Handy–Bessis bounds for the potential −0.5/r + 0.25r + r⁶ (two dimensions, ℓ = 2)

A particle in two dimensions has H = p² + V(r), with V = −0.5/r + 0.25r + r⁶ and ħ = 2m = 1. Its angular momentum is ℓ = 2. Bound the lowest level of this sector, E₀.

Bounds, including derived ones, are rounded outwards (lower ones down, upper ones up). Widths and widening factors come from the printed numbers.

The reduced radial function u obeys −u″ + Uu = Eu, with U = 3.75r⁻² − 0.5r⁻¹ + 0.25r + r⁶, and vanishes at the origin like r^(5/2). The lowest state has no node, so μₜ = ∫rᵗ Gu dr, with G = r^(5/2), are the moments of a positive measure. For a test function Gh, (H − E)Gh = GR with
  R = −h″ − 5r⁻¹h′ + (r⁶ + 0.25r − 0.5r⁻¹ − E)h.
At E = E₀, ∫GRu dr = 0. Taking h = rᵗ gives
  μₜ₊₆ + 0.25μₜ₊₁ − Eμₜ − 0.5μₜ₋₁ − t(t + 4)μₜ₋₂ = 0
With μ₀ = 1, in terms of E, μ₁, μ₋₁, μ₂, μ₃ and μ₄,
  μ₆ = E − 0.25μ₁ + 0.5μ₋₁
  μ₇ = 0.5 + Eμ₁ + 5μ₋₁ − 0.25μ₂
  μ₈ = 12 + 0.5μ₁ + Eμ₂ − 0.25μ₃
  μ₉ = 21μ₁ + 0.5μ₂ + Eμ₃ − 0.25μ₄

Their Hankel matrix must be positive, also when weighted by r⁻¹. For instance,
  μ₄μ₆ − μ₅² = Eμ₄ − 0.25μ₁μ₄ + 0.5μ₄μ₋₁ − μ₅² ≥ 0
  μ₅μ₇ − μ₆² = (−16E² + 8Eμ₁ + 8μ₅ − 16Eμ₋₁ − μ₁² + 16Eμ₁μ₅ + 4μ₁μ₋₁ − 4μ₂μ₅ + 80μ₅μ₋₁ − 4μ₋₁²)/16 ≥ 0
Where that fails, some h has R > 0, which the integral above forbids at E₀. At E = 8,
  h = r² − 4r + 4.07
  h′ = 2r − 4
  h″ = 2
  R = r⁸ − 4r⁷ + 4.07r⁶ + 0.25r³ − 9r² + 32.5175r − 42.56 + 17.965r⁻¹
R is positive for r > 0, with minimum 0.20 at r ≈ 0.948. As h > 0 too, the local energy E + R/h exceeds E, and E₀ > 8 (Barta).
At E = 11.4,
  h = r⁴ − 5.2r³ + 8.3r² − 2.4r − 2.72
  h′ = 4r³ − 15.6r² + 16.6r − 2.4
  h″ = 12r² − 31.2r + 16.6
  R = r¹⁰ − 5.2r⁹ + 8.3r⁸ − 2.4r⁷ − 2.72r⁶ + 0.25r⁵ − 12.7r⁴ + 60.855r³ − 124.62r² + 131.73r − 67.392 + 13.36r⁻¹
R is positive for r > 0, with minimum 0.032 at r ≈ 1.34. Here h changes sign at r ≈ 1.72. Kept only where h < 0, so that hR < 0, the test function is a trial state of energy below E, so E₀ < 11.4.
The table has the best bounds found as more moments are used, each with an exactly checked h. Diagonalization guides the search for E. The interval's width is relative to the first excitation energy in this sector, E₁ − E₀ ≈ 13.8.

moments up to | matrix size | E₀ | width | seconds
r⁶ | 4 | none | — | 0.02
r⁸ | 5 | ≥ 9.0 | — | 0.03
r¹⁰ | 6 | [9.1, 11.2] | 0.15 | 0.03
r¹² | 7 | [10.46, 10.98] | 0.038 | 0.04
r¹⁴ | 8 | [10.47, 10.571] | 0.0073 | 0.06
r¹⁶ | 9 | [10.546, 10.570] | 0.0017 | 0.07
r²⁰ | 11 | [10.55089, 10.5520] | 8.0×10⁻⁵ | 0.1
r²⁴ | 13 | [10.551263, 10.551316] | 3.8×10⁻⁶ | 0.1
r²⁸ | 15 | [10.5512908, 10.5512933] | 1.8×10⁻⁷ | 0.2

With moments up to r¹²: leaving out the matrix weighted by r⁻¹ widens the interval to [7.1, 13.5], by a factor of 12. Any positive factor may multiply both the measure and the test function, which changes the recursion. With moments up to r¹², and factors scaled to the diagonalized state's size:

factor | E₀ | width
exp(−r) | [10.29, 10.84] | 0.040
exp(−3r) | [10.23, 10.98] | 0.054
exp(−8r) | [9.7, 12.8] | 0.22
exp(−0.5r²) | [10.37, 10.62] | 0.018
exp(−1.4r²) | [10.522, 10.69] | 0.012
exp(−3r²) | [10.45, 11.5] | 0.076

With the factor exp(−1.4r²),
  R = −h″ + (5.6r − 5r⁻¹)h′ + (r⁶ − 7.84r² + 0.25r + 16.8 − 0.5r⁻¹ − E)h
  μₜ₊₆ − 7.84μₜ₊₂ + 0.25μₜ₊₁ + [5.6(t + 3) − E]μₜ − 0.5μₜ₋₁ − t(t + 4)μₜ₋₂ = 0
At E = 10.51,
  h = r⁶ − 5.5r⁵ + 11.4r⁴ − 12.4r³ + 8.23r² − 2.55r + 1.82
  h′ = 6r⁵ − 27.5r⁴ + 45.6r³ − 37.2r² + 16.46r − 2.55
  h″ = 30r⁴ − 110r³ + 136.8r² − 74.4r + 16.46
  R = r¹² − 5.5r¹¹ + 11.4r¹⁰ − 12.4r⁹ + 0.39r⁸ + 40.82r⁷ − 49.041r⁶ − 89.029r⁵ + 202.1928r⁴ − 22.4665r³ − 229.5636r² + 226.4205r − 86.0372 + 11.84r⁻¹
R is positive for r > 0, with minimum 0.016 at r ≈ 0.919. Also h > 0, so E₀ > 10.51.
At E = 10.8,
  h = r⁴ − 2r³ + 0.9r² − 0.6r − 1.5
  h′ = 4r³ − 6r² + 1.8r − 0.6
  h″ = 12r² − 12r + 1.8
  R = r¹⁰ − 2r⁹ + 0.9r⁸ − 0.6r⁷ − 9.34r⁶ + 15.93r⁵ + 20.844r⁴ − 41.171r³ − 3.91r² + 34.215r − 19.5 + 3.75r⁻¹
R is positive for r > 0, with minimum 0.071 at r ≈ 0.916. Here h changes sign at r ≈ 1.91, so E₀ < 10.8.

moments up to | E₀ with this factor | width | seconds
r⁶ | none | — | 0.01
r⁸ | [9.3, 12.6] | 0.24 | 0.03
r¹⁰ | [9.9, 10.72] | 0.059 | 0.04
r¹² | [10.522, 10.69] | 0.012 | 0.05
r¹⁴ | [10.533, 10.565] | 0.0023 | 0.06
r¹⁶ | [10.5468, 10.5535] | 4.9×10⁻⁴ | 0.06
r²⁰ | [10.55109, 10.55135] | 1.9×10⁻⁵ | 0.1
r²⁴ | [10.5512897, 10.551300] | 7.5×10⁻⁷ | 0.2
r²⁸ | [10.5512925, 10.5512930] | 3.6×10⁻⁸ | 0.3

E₀ is concave in the coefficient of r⁶ in V, with slope ⟨r⁶⟩. The same method gives E₀ ≥ 10.280193 at 0.9 and E₀ ≥ 10.802952 at 1.1. The chords to E₀ ≤ 10.5512930 at 1 put ⟨r⁶⟩ in [2.51, 2.72], and diagonalization gives 2.61.

Let E* be the lowest level for ℓ = 3. With test functions r^(7/2) exp(−1.4r²) h,
  R = −h″ + (5.6r − 7r⁻¹)h′ + (r⁶ − 7.84r² + 0.25r + 22.4 − 0.5r⁻¹ − E)h
  μₜ₊₆ − 7.84μₜ₊₂ + 0.25μₜ₊₁ + [5.6(t + 4) − E]μₜ − 0.5μₜ₋₁ − t(t + 6)μₜ₋₂ = 0
  μ₆ = −22.4 + E − 0.25μ₁ + 0.5μ₋₁ + 7.84μ₂
  μ₇ = 0.5 − 28μ₁ + Eμ₁ + 7μ₋₁ − 0.25μ₂ + 7.84μ₃
  μ₈ = 16 + 0.5μ₁ − 33.6μ₂ + Eμ₂ − 0.25μ₃ + 7.84μ₄
At E = 15.2,
  h = r⁴ − 6r³ + 11r² − 7.1r + 4.2
  h′ = 4r³ − 18r² + 22r − 7.1
  h″ = 12r² − 36r + 22
  R = r¹⁰ − 6r⁹ + 11r⁸ − 7.1r⁷ − 3.64r⁶ + 47.29r⁵ − 58.14r⁴ − 86.086r³ + 130.697r² + 66.67r − 142.21 + 47.6r⁻¹
R is positive for r > 0, with minimum 0.078 at r ≈ 1.27. Also h > 0, so E* > 15.2.
At E = 16.4,
  h = r⁴ + 20r³ − 38r² + 1.4r − 22.3
  h′ = 4r³ + 60r² − 76r + 1.4
  h″ = 12r² + 120r − 76
  R = r¹⁰ + 20r⁹ − 38r⁸ + 1.4r⁷ − 30.14r⁶ − 156.55r⁵ + 331.32r⁴ + 435.024r³ − 528.418r² − 510.335r + 473.5 + 1.35r⁻¹
R is positive for r > 0, with minimum 0.13 at r ≈ 1.01. Here h changes sign at r ≈ 1.96, so E* < 16.4.
Moments up to r²⁸ put E* in [15.8680782, 15.8680786], and E* − E₀ in [5.3167852, 5.3167861].